Temple and Lehmann bounds for a sum of two powers in the s wave

In the continuum in three dimensions, H = −∇² + V(r) (ħ = 1, mass ½), with V(r) = r⁴ + 15√r. Bound the lowest level E with ℓ = 0, using N-term polynomials in r times r e^(−2r) or in r² times r e^(−1.25r²) as reduced radial functions. Errors are relative to the kinetic energy.

Bounds are rounded outwards (lower ones down, upper ones up), and Temple's parameter ρ is rounded down. Errors and the gap come from the printed numbers.

Temple's bound, E ≥ ⟨H⟩ − σ²/(ρ − ⟨H⟩) with σ² = ⟨H²⟩ − ⟨H⟩², follows from (H − E)(H − ρ) ≥ 0. It needs a ρ above ⟨H⟩ and no higher than the rest of this sector's spectrum. Interval arithmetic shows V ≥ 145.38 − 0.00433251/sinh²(0.23r) − 137.040624 sech²(0.23r). That Pöschl–Teller potential, a constant plus α²s(s − 1)/sinh²(αr) − α²b(b + 1) sech²(αr) with α = 0.23, s = 0.91 and b = 50.4, adds −α²(b − s − 2n)² to that constant for n nodes. It therefore has its second level at 145.38 − (0.23·47.49)² ≈ 26.075, so take ρ = 26. For reference, node counting gives 16.679333 < E < 16.679334, with a kinetic energy near 4.08. The tables give the N-term Ritz upper bound, that state's variance and Temple bound, and Lehmann's lower bound. Brackets give errors from the middle of the node count's interval.

For u = r e^(−2r), Hu/u = 4/r − 4 + 15√r + r⁴. ⟨1/r⟩ = 2, ⟨√r⟩ = 15√π/32 ≈ 0.830838 and ⟨r⁴⟩ = 45/32 = 1.40625, so ⟨H⟩ ≈ 17.8688. The square is 16/r² − 32/r + 120/√r + 16 − 120√r + 225r + 8r³ − 8r⁴ + 30r^(9/2) + r⁸, so ⟨H²⟩ ≈ 128.000 − 64.000 + 159.521 + 16.000 − 99.701 + 168.750 + 7.500 − 11.250 + 54.822 + 27.686 ≈ 387.328 and σ² ≈ 68.03. Temple subtracts 68.03/8.131 ≈ 8.367.
With u normalized and ru added, the matrices of 1, H and H² are S ≈ [[1, 0.75], [0.75, 0.75]], H ≈ [[17.8688, 14.3657], [14.3657, 18.1897]] and G ≈ [[387.328, 345.421], [345.421, 690.632]]. From the unrounded entries, Ritz's equation is λ² − 53.5616λ + 632.831 ≈ 0. Lehmann's bound, the best Temple bound in the span, is the root below ρ of det(G − ρH − λ(H − ρS)), here λ² − 124.615λ + 1121.07 ≈ 0.
N | Ritz | its σ² | its Temple bound | Lehmann
1 | 17.87 (29%) | 68.0 | 9.50 (176%) | 9.50 (176%)
2 | 17.60 (23%) | 72.3 | 8.99 (188%) | 9.76 (170%)
3 | 17.18 (12%) | 58.0 | 10.60 (149%) | 14.27 (59%)
4 | 16.776 (2.4%) | 28.8 | 13.65 (74%) | 16.21 (12%)
6 | 16.713 (0.83%) | 10.8 | 15.55 (28%) | 16.52 (3.9%)
8 | 16.6827 (0.083%) | 5.13 | 16.13 (13%) | 16.639 (0.99%)
At N = 8 (90 ms), the Ritz state's innermost 1% of probability carries 2% of σ², and its outermost 1% carries 97%.

For u = r e^(−1.25r²), Hu/u = 7.5 + 15√r − 6.25r² + r⁴. ⟨√r⟩ ≈ 0.8247363, ⟨r²⟩ = 3/5 = 0.6 and ⟨r⁴⟩ = 3/5 = 0.6, so ⟨H⟩ ≈ 16.721045. The square is 56.25 + 225√r + 225r − 93.75r² − 187.5r^(5/2) + 54.0625r⁴ + 30r^(9/2) − 12.5r⁶ + r⁸, so ⟨H²⟩ ≈ 56.25000 + 185.56567 + 160.57117 − 56.25000 − 108.24664 + 32.43750 + 19.05141 − 10.50000 + 1.51200 ≈ 280.3911 and σ² ≈ 0.7978. Temple subtracts 0.7978/9.279 ≈ 0.08598.
Adding r²u gives S ≈ [[1, 0.6], [0.6, 0.6]], H ≈ [[16.721, 10.2497], [10.2497, 12.6877]] and G ≈ [[280.391, 177.369], [177.369, 283.292]]. From the unrounded entries, Ritz's equation is λ² − 43.41939λ + 446.2278 ≈ 0. Lehmann's is λ² − 44.84526λ + 469.2879 ≈ 0.
N | Ritz | its σ² | its Temple bound | Lehmann
1 | 16.722 (1.0%) | 0.798 | 16.635 (1.1%) | 16.635 (1.1%)
2 | 16.7014 (0.54%) | 0.655 | 16.630 (1.2%) | 16.635 (1.1%)
3 | 16.693 (0.33%) | 0.505 | 16.638 (1.0%) | 16.640 (0.96%)
4 | 16.6850 (0.14%) | 0.300 | 16.652 (0.67%) | 16.655 (0.60%)
6 | 16.6810 (0.041%) | 0.134 | 16.666 (0.33%) | 16.667 (0.30%)
8 | 16.68001 (0.017%) | 0.0760 | 16.6718 (0.18%) | 16.6721 (0.18%)
At N = 8 (80 ms), the Ritz state's innermost 1% of probability carries 43% of σ², and its outermost 1% carries 13%. The node count's ρ = 26.66 would take Lehmann's bound to 16.6779 (0.035%).

With ρ = 26, the tables give at best 16.6721 ≤ E ≤ 16.68001, a gap of 0.19%.